Three bosons in a row of four wells, in one dimension

Three bosons (ħ = m = 1) move in the continuum on the whole line, in the potential v(x) = −6 exp(−(x + 4.5)²) − 6.5 exp(−(x + 1.5)²) − 7 exp(−(x − 1.5)²) − 7 exp(−(x − 4.5)²). They have the Gaussian repulsion w(r) = exp(−4r²). E is the lowest level, and E′ the second level.

Bounds, including those on v, orbital energies and Onsager's cost, are rounded outwards (lower ones down, upper ones up). Gaps come from the printed numbers.

Cutting the line at ±8 with Neumann conditions can only lower E, and v ≥ −0.001 outside. With one, two or three particles out there, their repulsion dropped and the rest bounded as below, the energy is at least −10.662 − 0.001 = −10.663, −5.341 − 2 × 0.001 = −5.343 or −3 × 0.001 = −0.003. So a lower bound for |x| < 8 holds on the whole line, up to −10.663.

Inside the cuts, orbitals 1 to 3 have energies of at least −5.341, −5.320, −4.903. Dropping w gives E ≥ −3 × 5.341 = −16.023.

Onsager: w is positive definite, so the three particles with countercharges 0, 0.2, 0.8 and 0.8 at −4.5, −1.5, 1.5 and 4.5 have energy ≥ 0, self-terms included. In place of their repulsion, v gains 0.2w(|x + 1.5|) + 0.8w(|x − 1.5|) + 0.8w(|x − 4.5|), at a cost of ½(3 + 0² + 0.2² + 0.8² + 0.8²)w(0) + 0.8w(3) + 0.16w(6) ≤ 2.161. The new levels inside the cuts give E ≥ −3 × 4.833 − 2.161 = −16.660, worse than dropping w.

A preliminary trial state gives E ≤ −15.56. Bazley's inequality w ≥ P[P(w + c)⁻¹P]⁻¹P − c holds for any projection P and shift c > 0. If P keeps the orbital products with energy under the cutoff −15.56 + 3c, all others stay at or above −15.56, and a finite matrix gives the bound. Projected singly, the pairs in the orbitals (1,1,1), even or odd under exchange, would trade means for harmonic means:
pair | number | ⟨w⟩ | 1/⟨1/(w + 0.2)⟩ − 0.2
(1,1) even | 3 | 0.292 | 0.102
First order is about −16.023 + 3 × 0.292 ≈ −15.147. The cutoff −14.96 keeps twelve states and gives −15.711. The best trial state's main configurations in the first eight orbitals have these uncertified weights.
orbitals | energy | in that matrix's lowest state | in the best trial state
(1,1,3) | −2 × 5.341 − 4.903 = −15.585 | 0.0019 | 0.4373
(2,2,3) | −2 × 5.320 − 4.903 = −15.543 | 0.0015 | 0.3607
(1,2,3) | −5.341 − 5.320 − 4.903 = −15.564 | 0.0005 | 0.1201
(1,1,1) | −3 × 5.341 = −16.023 | 0.6742 | 0.0490
(1,2,2) | −5.341 − 2 × 5.320 = −15.981 | 0.1754 | 0.0243
(2,2,2) | −3 × 5.320 = −15.960 | 0.0017 | 0.0058
(1,1,2) | −2 × 5.341 − 5.320 = −16.002 | 0.1448 | 0.0024
all others | – | under 0.0005 | 0.0004

Rayleigh–Ritz with walls at ±8 gives upper bounds, and gaps are relative to w's effect, 0.455.
c | cutoff | Neumann states | lower | upper | gap | time
0.2 | −14.96 | 12 | −15.72 | −15.56 | 35% | 20 ms
1 | −12.56 | 33 | −15.589 | −15.567 | 4.8% | 20 ms
2 | −9.56 | 122 | −15.5706 | −15.5682 | 0.53% | 30 ms
3 | −6.56 | 302 | −15.56933 | −15.56833 | 0.22% | 60 ms
5 | −0.56 | 1024 | −15.56873 | −15.56848 | 0.055% | 0.46 s
At the fixed cutoff −6.56, c = 0.15 gives −15.62378, c = 1.5 gives −15.57054, c = 3 gives −15.56933 and c = 3.3 gives only the omitted states' −6.56 − 3 × 3.3 = −16.46. Altogether −15.56873 ≤ E ≤ −15.56848.

The same method encloses the other states.
state | bound without w (inside the cuts) | main orbitals and weight | lower | upper | minus E
second level | −16.002 | (1,1,1), 61% | −15.5126 | −15.5091 | [0.05588, 0.05963]
third level | −15.981 | (2,2,2), 61% | −15.4611 | −15.4573 | [0.10738, 0.11143]

Other repulsions give:
w | E | E′ − E
0.1 exp(−4r²) | [−15.96226, −15.96207] | [0.04071, 0.04111]
0.25 exp(−4r²) | [−15.8853, −15.8842] | [0.0424, 0.0447]
0.5 exp(−4r²) | [−15.7618, −15.7578] | [0.0427, 0.0509]
1.5 exp(−4r²) | [−15.56485, −15.56472] | [0.26672, 0.29385]